Six pairs in 12 evenly spaced levels, with repulsive pairing

A grain has 12 twofold levels at ε₁, …, ε₁₂ = 0, 1, …, 11. With b_i† creating a pair in level i and n_i = b_i†b_i = 0 or 1, H = Σ 2ε_i n_i − Σ G_ij b_i†b_j, where G_ij = −0.5 for all i and j. Bound the lowest energy E of 12 electrons that are all paired (924 states).

Bounds are rounded outwards (lower ones down, upper ones up). Gaps come from the printed numbers.

The best single filling of six levels gives E ≤ 30 + 3 = 33. Second-order perturbation theory lowers that by 0.5²/2 + 0.5²/4 + 0.5²/4 + 0.5²/6 + … (36 terms) ≈ 0.980, to 32.020, which the bounds below show to be under E. ⟨H⟩ is linear in the positive matrix P_ij = ⟨b_i†b_j⟩ of trace 6, and a single pair's energies are ≥ 0.27, 2.31, 4.34, 6.36, …, so E ≥ 6·0.27 = 1.62. Yang's cap of 6·7/12 = 7/2 on P's eigenvalues gives E ≥ (7/2)·0.27 + (5/2)·2.31 ≥ 6.72.

Projected BCS gives E ≤ 32.3999 and diagonalization gives E ≤ 32.3763, a gain of 0.6237 on the single filling, and gaps are shares of that. Minimizing ⟨H⟩ under more and more conditions that every state obeys (⪰ 0 marks a Gram matrix) gives lower bounds:
(1) P ⪰ 0, ⟨n_i⟩ ≤ 1 and Σ⟨n_i⟩ = 6 (78 moments, 20 ms): E ≥ 29.9999, gap 381%. This optimum has |P(3,4)| = 0.30, above √((1 − ⟨n₃⟩)(1 − ⟨n₄⟩)) = √((1 − 1.00)(1 − 1.00)), which (2) forbids.
(2) Holes, ⟨b_i b_j†⟩ ⪰ 0 (78 moments, 30 ms): E ≥ 32.3708, gap 0.88%.
(3) Positive density matrices for all 66 sets of two levels (144 moments, 0.2 s): E ≥ 32.3708, no gain to these digits.
(4) ⟨n_i n_j⟩ ⪰ 0 and Σ_j ⟨n_i n_j⟩ = 6⟨n_i⟩ (144 moments, 0.2 s): E ≥ 32.3708, no gain to these digits.
(5) The 24 matrices ⟨m b_i†b_j + (1 − m) b_j b_i†⟩ ⪰ 0, with m = n_k or 1 − n_k and i, j ≠ k (144 moments, 0.3 s): E ≥ 32.3708, no gain to these digits.
(6) Both halves of (5) separately, with Σ_(k≠i,j) ⟨n_k b_i†b_j⟩ = 5 P_ij for i ≠ j (804 moments, 0.7 s): E ≥ 32.3729, gap 0.55%.
At (5), dropping (2) gives 32.3341, (3) gives 32.3708 and (4) gives 32.3708.

Some of the moments at some of these optima (uncertified), beside the trial states':
optimum | (1) | (2) | (4) | (6) | projected BCS | diagonalization
⟨n₁⟩ | 1.00 | 1.00 | 1.00 | 1.00 | 1.00 | 1.00
⟨n₃⟩ | 1.00 | 0.99 | 0.99 | 0.99 | 0.99 | 0.99
⟨n₄⟩ | 1.00 | 0.99 | 0.99 | 0.99 | 0.99 | 0.99
⟨n₅⟩ | 1.00 | 0.99 | 0.99 | 0.99 | 0.99 | 0.99
⟨n₆⟩ | 1.00 | 0.97 | 0.97 | 0.97 | 0.98 | 0.97
⟨n₇⟩ | 0.00 | 0.03 | 0.03 | 0.03 | 0.02 | 0.03
⟨n₈⟩ | 0.00 | 0.01 | 0.01 | 0.01 | 0.01 | 0.01
⟨n₉⟩ | 0.00 | 0.01 | 0.01 | 0.01 | 0.01 | 0.01
⟨n₁₀⟩ | 0.00 | 0.01 | 0.01 | 0.01 | 0.01 | 0.01
⟨n₁₂⟩ | 0.00 | 0.003 | 0.003 | 0.003 | 0.003 | 0.003
P(6,1) | −0.25 | 0.01 | 0.01 | 0.01 | 0.01 | 0.01
P(6,5) | −0.21 | 0.02 | 0.02 | 0.02 | 0.01 | 0.02
P(6,7) | 0.00 | −0.14 | −0.14 | −0.14 | −0.08 | −0.14
P(6,8) | 0.00 | −0.07 | −0.07 | −0.07 | −0.06 | −0.07
P(6,12) | 0.00 | −0.03 | −0.03 | −0.03 | −0.03 | −0.03
P's top eigenvalue | 1.31 | 1.09 | 1.09 | 1.08 | 1.07 | 1.08

In all, E is 32.3729 to 32.3763, with the lower bound from step (6), whose own certificate isn't printed. Other sectors are bounded by separate runs of step (6) and of the trial states. A single electron added to level 7 blocks it and brings ε = 6, for an energy of 38.5203 to 38.5224, while 6 pairs have 32.3729 to 32.3763 and 7 have 44.8879 to 44.8909. The first minus the mean of the other two, an odd–even difference, is −0.1133 to −0.1080, so this odd state lies below the paired states' mean.